Quantum Max Cut on a closed ladder of 7 rungs with crossed diagonals, with weights

On 14 qubits, hᵢⱼ = (1 − SWAPᵢⱼ)/2 projects on a singlet. Bound the top eigenvalue λ of Σ w hᵢⱼ over the 35 edges:
w = 2 on the path 1–2–…–14, 1–7, 1–9, 1–14, 2–8, 2–10, 3–9, 3–11, 4–10, 4–12, 5–11, 5–13, 6–12, 6–14, 7–13, 8–14
w = 1 on 1–8, 2–9, 3–10, 4–11, 5–12, 6–13, 7–14

Bounds are rounded outwards (lower ones down, upper ones up). Percentages come from the printed bounds, and the share of λ that the matching achieves is rounded down.

Any state's score bounds λ from below. A maximum cut, {1,3,5,8,10,12,14} | {2,4,6,7,9,11,13}, misses 1–8, 1–14, 2–9, 3–10, 4–11, 5–12, 6–7, 6–13, 7–13, 8–14, and scores 49/2 as a product state. Singlets on the matching 1–14, 2–10, 3–11, 4–12, 5–13, 6–7, 8–9 leave 1/4 on the other edges, and score 14 + 49/4 = 26.25.

From above, a star of d edges has Σh ≤ (d+1)/2, so the positive parts of 2⟨h⟩ − 1 form a fractional matching. Its dual, yᵢ + yⱼ ≥ w with y = 1 on every vertex, gives λ ≤ (63 + 14)/2 = 38.5.

Squares of Hermitian operators are nonnegative, and expand by h² = h and {hᵢⱼ, hᵢₖ} = (hᵢⱼ + hᵢₖ − hⱼₖ)/2. Images are under the 1792 symmetries generated by (3 10), (7 14), (6 13), (5 12), (1 2)(3 7)(4 6)(8 9)(10 14)(11 13) and (1 7 6 5 4 3 2)(8 14 13 12 11 10 9).
  (5 − 2(h₁,₂ + h₁,₇ + h₁,₈ + h₁,₉ + h₁,₁₄))² = 25 − 8(h₁,₂ + h₁,₇ + h₁,₈ + h₁,₉ + h₁,₁₄) − 2(h₂,₇ + h₂,₈ + h₂,₉ + h₂,₁₄ + h₇,₈ + h₇,₉ + h₇,₁₄ + h₈,₉ + h₈,₁₄ + h₉,₁₄), weight 1, 14 images
The weighted sum is ≥ 0, with constant 14×25 = 350. Dropping non-edges, each coefficient of −h should reach 10w:
  28 edges like 1–2: 2×8 + 2×2 = 20
  7 edges like 1–8: 2×8 + 4×2 = 24
So λ ≤ 350/10 = 35.

Diagonalization certifies 33.1443 ≤ λ ≤ 33.1444. Measured from the lower end, the stars are 16% off and these squares 5.6%. At level k of a hierarchy, a semidefinite program finds the best sum of squares of degree-k polynomials in Paulis or swaps:
  Pauli level 1 (4 moments): λ ≤ 48.3407, 46% off
  swap level 1 (40 moments): λ ≤ 33.5865, 1.3% off
  Pauli level 2 (40 moments, 0.1 s): λ ≤ 33.2771, 0.40% off

Uncertified ⟨h⟩ at swap level 1 (in brackets, the top eigenstate), for one edge of each symmetry class: 0.60 (0.59) on 1–2, 0.00 (0.00) on 1–8.

Total spin 7 scores 0. For each lower total spin S, the top eigenvalue, and its bound from swap level 1 with ⟨hS²⟩ = S(S+1)⟨h⟩ imposed:
  S = 6, irrep [13,1], dimension 14 − 1 = 13: x/2 ≈ 7.604, where x³ − 28x² + 224x − 448 = 0; bound 7.963
  S = 5, irrep [12,2], dimension 91 − 14 = 77: 14.494; bound 15.469
  S = 4, irrep [11,3], dimension 364 − 91 = 273: 20.290; bound 21.720
  S = 3, irrep [10,4], dimension 1001 − 364 = 637: 25.057; bound 26.547
  S = 2, irrep [9,5], dimension 2002 − 1001 = 1001: 28.782; bound 30.167
  S = 1, irrep [8,6], dimension 3003 − 2002 = 1001: 31.431; bound 32.558
  S = 0, irrep [7,7], dimension 3432 − 3003 = 429: 33.144; bound 33.577
Only S = 0 has a bound reaching λ.

By the printed squares alone, the matching achieves 26.25/35 ≥ 75.0% of λ.